Temple's bound with a proved gap for a 12-site piece of the triangular lattice in the Hubbard model

The sites, with one orbital each, lie on a triangular grid:

       1           2
 3   4   5   6   7   8
   9      10  11
            12

The 18 nearest-neighbour bonds are 3–4–5–6–7–8, 10–11–12, 1–4, 1–5, 2–7, 2–8, 3–9, 4–9, 5–10, 6–10, 6–11, 7–11 and 10–12. The Hamiltonian is H = −t Σ hᵢⱼ + U Σ nᵢ↑nᵢ↓, where hᵢⱼ = Σσ (c†ᵢσ cⱼσ + h.c.) hops along a bond. Here t = 1 and U = 8, so energies are in units of t.

With five electrons and total spin 1/2, this finite lattice model has 8,580 multiplets, with energies E₀ ≤ E₁ ≤ …. We bound E₀ from both sides, using only products of the Hamiltonian with vectors.

Bounds are rounded outwards: lower ones (including Temple's ρ) down, and upper ones (the mean energies) up. Differences and percentages come from the printed numbers.

Temple's inequality says that a state with mean energy m and variance σ² gives E₀ ≥ m − σ²/(ρ − m), provided that m < ρ ≤ E₁. It follows from ⟨(H − E₀)(H − ρ)⟩ ≥ 0. A Ritz value for E₁ is an upper bound, so it can't serve as ρ. But the repulsion is positive, so no level Eⱼ falls as U grows, and at U = 0 all are known. The one-electron levels are −3.4439, −2.4918, −1.8385, −1.0248, −0.2057, 0.3184, 1 (twice), 1.4050, 1.5258, 1.8391 and 1.9163. Listing their occupations from the lowest up, the free doublets begin:

level | occupations | energy
E₀ | 221 | −13.7099
E₁ | 212 | −13.0566
E₂ | 2201 | −12.8962
E₃–E₄ | 2111 | −12.2429
E₅ | 122 | −12.1045
E₆ | 22001 | −12.0771
E₇ | 2021 | −11.5896
E₈ | 220001 | −11.5530
E₉ | 2102 | −11.4292
E₁₀–E₁₁ | 21101 | −11.4238
E₁₂–E₁₃ | 1211 | −11.2908
E₁₄–E₁₅ | 211001 | −10.8997
E₁₆–E₁₇ | 2200001, 22000001 | −10.8714
E₁₈ | 2012 | −10.7759

The free E₁ gives ρ = −13.057, but at U = 8 the best trial state has m = −11.637844, which is above it. So start from E₁₈ ≥ −10.776 and raise U in steps, with the start and the steps planned from the numerical low spectrum up to the final U. Eⱼ ≥ x means that at most j levels lie below x, so finding i of them in a window under x leaves at most j − i below the window, there and at all larger U. Residuals verify each value to 10⁻⁴ (0.4 s in all, without the planning).

U | known | eigenvalues found below that | conclusion
0.15 | E₁₈ ≥ −10.776 | −10.7906, −10.8034, −10.8127, −10.8192 | E₁₄ ≥ −10.820
0.9 | E₁₄ ≥ −10.820 | −10.8422, −10.8921, −10.9479, −11.0043, −11.0364, −11.0920, −11.1508 | E₇ ≥ −11.151
2 | E₇ ≥ −11.151 | −11.1838, −11.2559, −11.3537 | E₄ ≥ −11.354
2.6 | E₄ ≥ −11.354 | −11.3601 | E₃ ≥ −11.361
4.3 | E₃ ≥ −11.361 | −11.3667 | E₂ ≥ −11.367
5.3 | E₂ ≥ −11.367 | −11.3763 | E₁ ≥ −11.377

So ρ = −11.377 is valid at U = 8, whereas such a chain from E₁₂ or E₁₄ is estimated to end near −11.81 or −11.62. The trial states are Lanczos vectors grown from the free ground doublet, which has Σ⟨nᵢ↑nᵢ↓⟩ = 0.0204 + 2×0.0162 + 2×0.0265 + 0.1287 + 0.0511 + 0.0482 + 0.0692 + 0.0569 + 0.0573 + 0.0103 = 0.5275, and so m ≈ −13.7099 + 8×0.5275. The tridiagonal matrix begins with −9.49, 1.58, 10.53, −1.95, 4.41 on its diagonal and 4.91, 5.36, 7.16, 5.69 beside it. Lehmann's bound is Temple's for the vector of the same Krylov space that makes it highest. Widths are shares of the 2.15 that m gains in all.

Lanczos steps | m ≥ E₀ | σ² | ρ − m | Temple | width | Lehmann | width
0 | −9.489 | 24.1 | −1.888 | no bound | – | no bound | –
1 | −11.353 | 3.62 | −0.024 | no bound | – | no bound | –
2 | −11.531 | 0.443 | 0.154 | −14.41 | 134% | −14.11 | 120%
3 | −11.5928 | 0.2756 | 0.2158 | −12.87 | 59% | −12.38 | 37%
4 | −11.616 | 0.110 | 0.239 | −12.08 | 22% | −11.90 | 13%
6 | −11.630 | 0.0296 | 0.253 | −11.75 | 5.6% | −11.684 | 2.5%
8 | −11.6342 | 0.0131 | 0.2572 | −11.686 | 2.4% | −11.652 | 0.83%
10 | −11.6367 | 0.00483 | 0.2597 | −11.656 | 0.90% | −11.6432 | 0.30%
12 | −11.63743 | 0.00135 | 0.26043 | −11.6427 | 0.25% | −11.6396 | 0.10%
15 | −11.63774 | 0.000402 | 0.26074 | −11.6393 | 0.073% | −11.63826 | 0.024%
20 | −11.6378394 | 0.0000203 | 0.2608394 | −11.637918 | 0.0037% | −11.637875 | 0.0017%
25 | −11.637844 | 0.0000020 | 0.260844 | −11.637852 | 0.00037% | −11.637847 | 0.00014%

Taking E₀ ≈ −11.637844, after four steps the upper bound is off by 0.022 and Temple's by 0.44. The inequality allows the admixed states to sit at ρ, 0.261 above E₀, while their typical excitation energy σ²/(m − E₀) is 0.110/0.022 ≈ 5.0. The numerical E₁ ≈ −11.047 in place of ρ would narrow Temple's last bracket by a factor of 2.27. Temple's last bound is −11.637852, and Lehmann's best gives −11.637847 ≤ E₀ ≤ −11.637844. This doublet is nondegenerate, with the next at least 0.260844 higher.